Limits on short-range order in an alloy on the centred rectangular lattice

The infinite centred rectangular lattice consists of the integer points (x, y) with x + y even, with metric R² = x² + 2y². A fraction θ of the sites hold solute atoms (n = 1), and the rest host atoms (n = 0). Each symmetry class of pairs has a mean P = ⟨nᵢnⱼ⟩ and a Warren–Cowley parameter α = (P − θ²)/(θ − θ²).

class | R² | example | pairs per site
1 | 3 | (0,0) to (1,1) | 2
3 | 8 | (0,0) to (0,2) | 1
5 | 12 | (0,0) to (2,2) | 2

Bound α₅ from both sides, over all arrangements with (θ, α₁, α₃) = (1/2, 0.15, −0.7), (1/2, −0.75, 0.7), (1/4, −0.1, 0.75), (2/5, −0.6, 0.15) or (1/3, −0.5, −0.2).

An inequality that holds in every state of a small cluster can be averaged over all the cluster's symmetry images. That makes it a linear constraint on the moments (θ, P₁, P₃, P₅) in any configuration, periodic or not. Below, a, b, c, … are the values on a cluster's sites, in order, and brackets give the classes of their pairs. Coexisting domains of periodic structures attain any weighted mean of their moments.

For (1/2, 0.15, −0.7), P = (1 + α)/4.
Trivially P₁ ≥ 0, so α₁ ≥ −1. Let I be solute atoms only where x ≡ 0 mod 2 (2-site cell), with moments (1/2, 0, 1/2, 1/2). Pure I attains it.
On the pair a (0,0), b (1,1) [in class 1], L₁ = ⟨b(1−a)⟩ = θ − P₁ ≥ 0.
P₁ = θ − L₁ ≤ 1/2, so α₁ ≤ 1. Let II be the pure host, with moments (0, 0, 0, 0). Let III be the pure solute, with moments (1, 1, 1, 1). The mixture (1/2) II + (1/2) III attains it.

Now fix α₁ = 0.15, so that P₁ = 23/80.
On the triangle a (0,0), b (1,1), c (0,2) [ab, bc in class 1; ac in 3], the integer N = a−b+c has ⟨N⟩ = θ and ⟨N²⟩ = 3θ − 4P₁ + 2P₃, so N(N−1) ≥ 0 gives L₂ = θ − 2P₁ + P₃ ≥ 0.
P₃ = 2P₁ + L₂ − θ ≥ 3/40, so α₃ ≥ −7/10. Let IV be solute atoms only where x − y ≡ 0 mod 4 (2-site cell), with moments (1/2, 1/4, 0, 1/2). The mixture (3/40) II + (17/20) IV + (3/40) III attains it.
On (0,0), (0,2) [in class 3], L₃ = ⟨b(1−a)⟩ = θ − P₃ ≥ 0.
P₃ = θ − L₃ ≤ 1/2, so α₃ ≤ 1. The mixture (23/80) II + (17/40) I + (23/80) III attains it.

Now fix α₃ = −0.7, so that P₁ = 23/80 and P₃ = 3/40.
On (0,0), (1,1), (2,2) [ab, bc in 1; ac in 5], (a−b+c)(a−b+c−1) ≥ 0 gives L₄ = θ − 2P₁ + P₅ ≥ 0.
P₅ = 2P₁ + L₄ − θ ≥ 3/40, so α₅ ≥ −7/10. Let V be solute atoms only where y ≡ 0, 1 mod 4 (4-site cell), with moments (1/2, 1/4, 0, 0). The mixture (3/40) II + (17/20) V + (3/40) III attains it.
On (0,0), (2,2) [in class 5], L₅ = ⟨b(1−a)⟩ = θ − P₅ ≥ 0.
P₅ = θ − L₅ ≤ 1/2, so α₅ ≤ 1. The mixture (3/40) II + (17/20) IV + (3/40) III attains it. These bounds on α₅ span 85% of a lone pair's range, −1 to 1.

For (1/2, −0.75, 0.7), P = (1 + α)/4, so P₁ = 1/16 and P₃ = 17/40.
On the sites of L₄, (a+b+c−1)(a+b+c−2) ≥ 0 gives L₆ = 1 − 3θ + 2P₁ + P₅ ≥ 0.
P₅ = 3θ + L₆ − 1 − 2P₁ ≥ 3/8, so α₅ ≥ 1/2. Let VI be solute atoms only where x ≡ 0, 1 mod 4 (4-site cell), with moments (1/2, 1/4, 1/2, 0). The mixture (3/4) I + (3/20) V + (1/10) VI attains it.
P₅ = θ − L₅ ≤ 1/2, so α₅ ≤ 1. The mixture (1/40) II + (4/5) I + (3/20) IV + (1/40) III attains it. These bounds on α₅ span 25% of a lone pair's range, −1 to 1. They rule out α₅ = 0.

For (1/4, −0.1, 0.75), P = (1 + 3α)/16, so P₁ = 7/160 and P₃ = 13/64.
Trivially P₅ ≥ 0, so α₅ ≥ −1/3. Let VII be solute atoms only where y ≡ 0 mod 3 (3-site cell), with moments (1/3, 0, 0, 0). Let VIII be solute atoms only where x ≡ 0 mod 3 (3-site cell), with moments (1/3, 0, 1/3, 0). The mixture (27/80) II + (9/64) VII + (111/320) VIII + (7/40) VI attains it.
P₅ = θ − L₅ ≤ 1/4, so α₅ ≤ 1. The mixture (333/640) II + (117/320) I + (3/32) IV + (13/640) III attains it. These bounds on α₅ span 100% of a lone pair's range, −1/3 to 1.

For (2/5, −0.6, 0.15), P = (4 + 6α)/25, so P₁ = 2/125 and P₃ = 49/250.
P₅ = 3θ + L₆ − 1 − 2P₁ ≥ 21/125, so α₅ ≥ 1/30. The mixture (3/5) VII + (42/125) I + (1/125) V + (7/125) VI attains it.
On a (1,−1), b (0,0), c (2,0), d (1,1), e (0,2), add these lines, whose means follow the arrows:
  −(a + b + d) → −3θ
  ab + ac + bd + cd → 4P₁
  ad + be → 2P₃
  −ce → −P₅
Over 2⁵ states the least sum is −1, so L₇ = 1 − 3θ + 4P₁ + 2P₃ − P₅ ≥ 0.
P₅ = 1 − 3θ + 4P₁ + 2P₃ − L₇ ≤ 32/125, so α₅ ≤ 2/5. Let IX be solute atoms only at (0,0), with periods (2,2), (2,−2) (4-site cell), with moments (1/4, 0, 0, 1/4). The mixture (14/125) IX + (54/125) VII + (49/125) I + (8/125) IV attains it. These bounds on α₅ span 22% of a lone pair's range, −2/3 to 1. They rule out α₅ = 0.

For (1/3, −0.5, −0.2), P = (1 + 2α)/9, so P₁ = 0 and P₃ = 1/15.
Trivially P₅ ≥ 0, so α₅ ≥ −1/2. The mixture (4/5) VII + (1/5) VIII attains it.
P₅ = 1 − 3θ + 4P₁ + 2P₃ − L₇ ≤ 2/15, so α₅ ≤ 1/10. The mixture (4/15) IX + (3/5) VII + (2/15) I attains it. These bounds on α₅ span 40% of a lone pair's range, −1/2 to 1.

The searches whose results were kept took 0.03 s, with candidate clusters and inequalities already listed.